Critical couplings of the finite-range well r³(1 − r²) in two dimensions, from Birman–Schwinger traces

In the continuum in two dimensions, H = −∇² − g v(r) (ħ = 1, mass ½), with v(r) = r³(1 − r²) for r < 1 and v = 0 beyond. Bound states with |m| = 1 appear at couplings g₁ < g₂ < …. Bound the first two from the sums Tₙ = Σⱼ gⱼ⁻ⁿ, then repeat for |m| = 2 and for |m| = 3.

Bounds are rounded outwards (lower ones down, upper ones up). Percentages come from the printed numbers.

At zero energy the radial function is r f, with f″ + 3f′/r = −g v f and f(0) = 1. It joins 1/r at r = 1 when the Jost function D(g) = f(1) + f′(1)/2 vanishes. In f = Σ(−g)ⁿfₙ, with f₀ = 1, the step from v fₙ to fₙ₊₁ turns r^p into r^(p+2)/((p + 2)(p + 4)). With D = Σ(−g)ⁿdₙ, so that dₙ₊₁ = ∫₀¹ r v fₙ dr/2:

v f₀ = r³ − r⁵
f₁ = r⁵/35 − r⁷/63
d₁ = 1/10 − 1/14 = 1/35 ≈ 0.02857143
v f₁ = r⁸/35 − 2r¹⁰/45 + r¹²/63
f₂ = r¹⁰/4200 − r¹²/3780 + r¹⁴/14112
d₂ = 1/700 − 1/540 + 1/1764 = 19/132300 ≈ 0.0001436130
v f₂ = r¹³/4200 − 19r¹⁵/37800 + 71r¹⁷/211680 − r¹⁹/14112
f₃ = r¹⁵/1071000 − r¹⁷/642600 + 71r¹⁹/84460320 − r²¹/6816096
d₃ = 1/126000 − 19/1285200 + 71/8043840 − 1/592704 = 3497/11965212000 ≈ 2.922639×10⁻⁷
d₄ ≈ 3.203930×10⁻¹⁰

Decimals are shown rounded, and later steps use unrounded values. D is the determinant Π(1 − g/gⱼ) of a positive kernel, so T₁ = d₁, T₂ = d₁T₁ − 2d₂, and so on by Newton's identities:

T₂ = 1/1225 − 19/66150 = 1/1890 ≈ 0.0005291005
T₃ = 1/66150 − 19/4630500 + 3497/3988404000 = 271/22790880 ≈ 0.00001189072
T₄ ≈ 3.397349×10⁻⁷ − 7.598571×10⁻⁸ + 8.350398×10⁻⁹ − 1.281572×10⁻⁹ ≈ 2.708180×10⁻⁷

Positivity means Tₙ^(−1/n) < g₁ < Tₙ₋₁/Tₙ. By Bonferroni's inequalities, the first zero of D cut off at order n is a lower bound for odd n and an upper one for even n. A validated node count gives 43.83818 < g₁ < 43.83819, and brackets give each printed bound's relative error, from the middle of that interval.

n | Tₙ^(−1/n) | Tₙ₋₁/Tₙ | zero at order n
1 | 35.0 (20%) | none | 35.0 (20%)
2 | 43.47 (0.84%) | 54.0 (23%) | 45.4 (3.6%)
3 | 43.812 (0.060%) | 44.50 (1.5%) | 43.773 (0.15%)
4 | 43.8359 (0.0052%) | 43.907 (0.16%) | 43.8402 (0.0046%)

Four traces also define a 2×2 Ritz problem, (T₁ − gT₂)(T₃ − gT₄) = (T₂ − gT₃)², or g² − 760.9154g + 31455.56 = 0. Its roots G₁ ≈ 43.8682 and G₂ ≈ 717.05 give g₁ ≤ 43.869, 2.2 times closer than T₃/T₄, and g₂ ≤ 718. Taking G₂⁻⁴ ≈ 3.78×10⁻¹² out of T₄ raises that trace's bound from 43.83596 to g₁ ≥ 43.83612, which removes 7.2% of its error. Taking G₁⁻² ≈ 0.00051964 out of T₂ gives g₂ ≥ 325, which is 12% below the node count's g₂ ≈ 369.58.

For |m| = 2, the divisor is (p + 2)(p + 6) and D = f(1) + f′(1)/4:
v f₀ = r³ − r⁵
f₁ = r⁵/45 − r⁷/77
d₁ = 1/20 − 1/28 = 1/70 ≈ 0.01428571
v f₁ = r⁸/45 − 122r¹⁰/3465 + r¹²/77
f₂ = r¹⁰/6300 − 61r¹²/332640 + r¹⁴/19404
d₂ = 1/1800 − 61/83160 + 1/4312 = 157/2910600 ≈ 0.00005394077
d₃ ≈ 9.194458×10⁻⁸, d₄ ≈ 8.874198×10⁻¹¹
T₂ = 1/4900 − 157/1455300 = 1/10395 ≈ 0.00009620010
T₃ = 1/727650 − 157/203742000 + 24203/87744888000 = 1/1136960 ≈ 8.795384×10⁻⁷
T₄ ≈ 1.2564835×10⁻⁸ − 5.189107×10⁻⁹ + 1.313494×10⁻⁹ − 3.54968×10⁻¹⁰ ≈ 8.334254×10⁻⁹
Then g² − 1222.980g + 117521.9 = 0, so 104.662 ≤ g₁ ≤ 105.14 and, from T₂, 417 ≤ g₂ ≤ 1118.

For |m| = 3, the divisor is (p + 2)(p + 8) and D = f(1) + f′(1)/6:
v f₀ = r³ − r⁵
f₁ = r⁵/55 − r⁷/91
d₁ = 1/30 − 1/42 = 1/105 ≈ 0.009523810
v f₁ = r⁸/55 − 146r¹⁰/5005 + r¹²/91
f₂ = r¹⁰/8800 − 73r¹²/540540 + r¹⁴/25480
d₂ = 1/3300 − 73/180180 + 1/7644 = 181/6306300 ≈ 0.00002870146
d₃ ≈ 4.196100×10⁻⁸, d₄ ≈ 3.608559×10⁻¹¹
T₂ = 1/11025 − 181/3153150 = 1/30030 ≈ 0.00003330003
T₃ = 1/3153150 − 181/662161500 + 215389/1711025316000 = 79/465585120 ≈ 1.696790×10⁻⁷
T₄ ≈ 1.6159901×10⁻⁹ − 9.557595×10⁻¹⁰ + 3.996286×10⁻¹⁰ − 1.443423×10⁻¹⁰ ≈ 9.155169×10⁻¹⁰
Then g² − 1809.711g + 299033.1 = 0, so 181.80 ≤ g₁ ≤ 184.0 and, from T₂, 516 ≤ g₂ ≤ 1626.

In these two cases node counts give g₁ ≈ 104.711 and 182.08, and g₂ ≈ 503.04 and 652.17, so g₂/g₁ goes from 8.43 to 4.80 and 3.58. Bargmann's 1/T₁ now falls short of g₁ by 33% and 42%, and T₂^(−1/2) by 2.6% and 4.8%. Since 184.0 < 325, the first |m| = 3 level binds before the second |m| = 1 level.